Quantum bond vibrations in a C₁₄H₁₂ skeleton with two seven-membered rings

In a Su–Schrieffer–Heeger model without Coulomb terms, 14 π electrons in all, each of spin ½, move on 14 carbon atoms, bonded along 1–2–3–4–5–6–7–8–9–10–11–5, 3–14–13–12–6. The one-electron matrix h has −t on each of the 15 bonds, and each t is the coordinate of its own untruncated oscillator, with the potential (t − 1)²/κ and the quantum ω. In units of an unstrained bond's hopping, κ = 0.6 and ω = 0.1. Enclose the ground energy E, counted from the free oscillators' zero-point energy.

Bounds are rounded outwards (lower ones down, upper ones up), and both terms of a bond's energy are rounded so as to lower it. The tables' gaps come from the printed numbers.

At t = 1, det(x + h) = x(x¹³ − 15x¹¹ + 86x⁹ − 238x⁷ − 4x⁶ + 330x⁵ + 22x⁴ − 215x³ − 32x² + 51x + 12). The occupied Hückel levels are −2.313, −1.884, −1.554, −1.387, −1.139, −0.755, 0, which before rounding give −18.067. A Lewis structure that doubles 1–2, 3–4, 5–11, 6–12, 7–8, 9–10, 13–14, at t = 1.6, gives E ≤ −7·2.6 = −18.2.

At any geometry the electrons' energy is at least −tr|X|, with X = h − μ, and tr|X| ≤ tr(A + XA⁻¹X)/2 for every matrix A > 0. That is quadratic in the t's, so H lies above a set of softened harmonic oscillators. For μ = 0 and a diagonal A, each atom adds −A/2. A bond gains −ct², with c the mean of 1/A on its two atoms, and its ground energy is −c/(1 − κc) + (ω/2)(√(1 − κc) − 1).
A = 2.1, as in McClelland's bound, gives E ≥ −14·1.05 − 15(0.6667 + 0.0078) = −24.8175. Better, take A = 1.5 on the one atom with one bond, 2 on the ten atoms with two bonds and 2.4 on the three atoms with three bonds:
one bond of type 1–2: c = 7/12, 1 − κc = 13/20, energy −0.8975 − 0.0097
six bonds of type 2–2: c = 1/2, 1 − κc = 7/10, energy −0.7143 − 0.0082
seven bonds of type 2–3: c = 11/24, 1 − κc = 29/40, energy −0.6322 − 0.0075
one bond of type 3–3: c = 5/12, 1 − κc = 3/4, energy −0.5556 − 0.0067
So E ≥ −(1·1.5 + 10·2 + 3·2.4)/2 − 1·0.9072 − 6·0.7225 − 7·0.6397 − 1·0.5623 = −24.6324.

From above, relaxing the bonds to t = 1 + κp, with p the bond order, moves the levels to −3.09, −2.55, −2.13, −1.88, −1.60, −1.15, −0.04, at an elastic cost of 3.453. From the unrounded levels, that determinant gives E ≤ −21.445, and mixing in states with one phonon and one electron–hole pair gives E ≤ −21.499 (40 ms). The unrounded levels' HOMO–LUMO gap goes from 0.263 to 0.456. The tables give upper minus lower bound relative to the upper bound's gain over Hückel, here 3.432. The choice A = |X|, with μ at the Fermi level, makes the inequality exact at one geometry. At the relaxed one its diagonal is 1.43, 1.89, 2.06, 1.64, 2.05, 2.03, 1.70, 1.78, 1.71, 1.79, 1.67, 1.67, 1.80, 1.68. The first two rows are worked above, and the last bound is a separate certificate with a full matrix A.
A | E ≥ | gap
a number | −24.8175 | 97%
by number of bonds | −24.6324 | 91%
|X| with every t ≈ 1.36 | no bound: the oscillators are unstable | undefined
|X| at the relaxed geometry | no bound: the oscillators are unstable | undefined
optimized (30 ms) | −21.762 | 7.7%

The optimized A leaves frequencies of 0.35, 0.39, 0.42, 0.50, 0.53, 0.62, 0.63, 0.64, 0.67, 0.75, 0.79, 0.81, 0.82, 0.84, 0.86 times ω. Against the determinant it loses 0.317, 15% of that in the potential's minimum and 85% in zero-point energy, while the phonon admixture gains 0.054. Uncertified:
bonds | Hückel p | relaxed t | mean t in the lower bound
1–2 | 0.89 | 1.55 | 1.55
2–3 | 0.43 | 1.22 | 1.23
3–4 | 0.61 | 1.44 | 1.36
3–14 | 0.56 | 1.27 | 1.33
4–5 | 0.56 | 1.27 | 1.34
5–6 | 0.49 | 1.28 | 1.26
5–11 | 0.53 | 1.39 | 1.32
6–7 | 0.54 | 1.26 | 1.32
6–12 | 0.54 | 1.40 | 1.33
7–8 | 0.67 | 1.47 | 1.40
8–9 | 0.62 | 1.30 | 1.37
9–10 | 0.62 | 1.44 | 1.36
10–11 | 0.67 | 1.34 | 1.40
12–13 | 0.66 | 1.33 | 1.38
13–14 | 0.64 | 1.45 | 1.38

one change | range of relaxed t | E ≥, relaxed A | E ≥, optimized A | E ≤ | gap
ω = 0.03 | as above | unstable | −21.558 | −21.463 | 2.8%
ω = 0.3 | as above | unstable | −22.235 | −21.585 | 18%
ω = 0.5 | as above | unstable | −22.641 | −21.654 | 28%
ω = 1 | as above | unstable | −23.530 | −21.786 | 47%
κ = 0.1 | 1.04 to 1.09 | −18.693 | −18.690 | −18.640 | 8.7%
κ = 0.2 | 1.08 to 1.18 | −19.318 | −19.308 | −19.213 | 8.3%
κ = 0.3 | 1.12 to 1.27 | −19.946 | −19.923 | −19.785 | 8.0%
κ = 1.2 | 1.38 to 2.14 | unstable | −25.491 | −25.107 | 5.5%
κ = 1.5 | 1.43 to 2.43 | unstable | −27.403 | −26.982 | 4.7%